Random isotopes in a harmonic triangular superlattice: the zero-point energy

Atoms of mass 1 on the infinite triangular superlattice (a triangular lattice with A on one of its three sublattices and B on the others) have one displacement x each. An A site (1/3 of all) has 6 AB bonds, and a B site has 3 AB bonds and 3 BB bonds. A bond costs ½K(x_i − x_j)², with K = 1 (AB) and 1 (BB). Independently, with probability 1/3, each A atom has its mass multiplied by 1/4.
Bound the quantum ground-state energy per atom, e, with ħ = 1.

Bounds and ranges, including those in percent, are rounded outwards (lower ends down, upper ends up). Gaps and other percentages come from the printed bounds.

Let ξ = 1 or 4 be the factor on an A atom's inverse mass, so that ξ_k = ⟨ξᵏ⟩ = 2, 6, 22, 86. With D the force-constant matrix in mass-weighted coordinates, e = ½ tr √D per atom. This is 1.1852210 to 1.1852420 if every ξ = 1, and 1.5852569 to 1.5853073 if every ξ = 4. It is jointly concave in the ξ's and, as a trace norm, jointly convex in their square roots. By Jensen's inequality, the uniform crystal with ξ = 2 gives e ≤ 1.349986, and that with ξ = 16/9 = ⟨√ξ⟩² gives e ≥ 1.317641. With Φ the force constants, D has the spectrum of D′ = √Φ M⁻¹ √Φ, which is linear in the ξ's. Raising one ξ lowers D′^(−1/2), and with it the slope of e in any other, so e is also concave in the probability. Two pure domains thus give e ≥ 2/3 × 1.1852210 + 1/3 × 1.5852569 ≥ 1.318566.

At most μ₀ = 1 mode per atom can have ω > 0. The moments μ_k = tr Dᵏ per atom are sums over closed walks on the atoms. Staying has the weight 6/m on A and 6/m on B, and stepping along a bond −K/m. Using one A atom j times brings a factor ξ_j:
μ₁ = 4 + 2ξ₁ = 8
μ₂ = 26 + 4ξ₁ + 12ξ₂ = 106
μ₃ = 180 + 24ξ₁ + 36ξ₂ + 72ξ₃ = 2028
μ₄ = 1306 + 136ξ₁ + 216ξ₂ + 16ξ₁² + 288ξ₃ + 432ξ₄ = 46426

Now 2e sums ω over the modes, and μ_k sums ω²ᵏ. By Hölder's inequality, e ≤ ½√(μ₀μ₁) ≤ 1.4143 and e ≥ ½√(μ₁³/μ₂) ≥ 1.0988. Polynomials that are nonnegative for ω ≥ 0 and have no odd power beyond ω, summed over the modes, do better:
(ω − 2)²(ω − 5)²(ω² + 14ω + 59) = ω⁶ − 68ω⁴ + 2211ω² − 6860ω + 5900 ≥ 0, so 13720e ≤ 5900μ₀ + 2211μ₁ − 68μ₂ + μ₃, or e ≤ 1.3417.
ω(ω − 3)²(ω − 5)²(79ω³ + 1264ω² + 7201ω + 15360) = 79ω⁸ − 5597ω⁶ + 145549ω⁴ − 2066175ω² + 3456000ω ≥ 0, so 6912000e ≥ 2066175μ₁ − 145549μ₂ + 5597μ₃ − 79μ₄, or e ≥ 1.2708.

Such polynomials with n double roots need the moments up to μ_2n, and the best roots are Gauss nodes. The moments are exact, from an expansion in the fluctuations of ξ with the listed number of terms.
n | μ_2n/μ_(2n−1) | terms | e ≥ | e ≤ | gap/upper bound | seconds from n − 1 to n
2 | 22.9 | 124 | 1.285 | 1.338 | 4.0% | 0.001
3 | 24.9 | 430 | 1.3071 | 1.3229 | 1.2% | 0.002
4 | 25.2 | 1290 | 1.3113 | 1.3213 | 0.76% | 0.003
5 | 25.2 | 3824 | 1.3153 | 1.3199 | 0.35% | 0.006
6 | 25.2 | 11095 | 1.31630 | 1.31927 | 0.23% | 0.01
8 | 25.3 | 87818 | 1.31768 | 1.31892 | 0.094% | 0.2
10 | 25.3 | 656296 | 1.31808 | 1.31879 | 0.054% | 1
11 | 25.3 | 1773261 | 1.318211 | 1.318737 | 0.040% | 5
The moments haven't caught up with the lower bound from uniform crystals, and 1.318566 ≤ e ≤ 1.318737.

The random mixture lies at most 0.013% above two pure domains. At other probabilities, with n = 10 or the domains for the lower bound:
probability | μ₁ | μ₂ | e ≥ | e ≤ | excess over domains
0.1 | 6.6 | 61.2 | 1.225224 (domains) | 1.225418 | at most 0.016%
0.25 | 7.5 | 90 | 1.285229 (domains) | 1.285450 | at most 0.018%
0.5 | 9 | 138 | 1.385238 (domains) | 1.385464 | at most 0.017%
0.75 | 10.5 | 186 | 1.485247 (domains) | 1.485460 | at most 0.015%
0.9 | 11.4 | 214.8 | 1.545253 (domains) | 1.545449 | at most 0.013%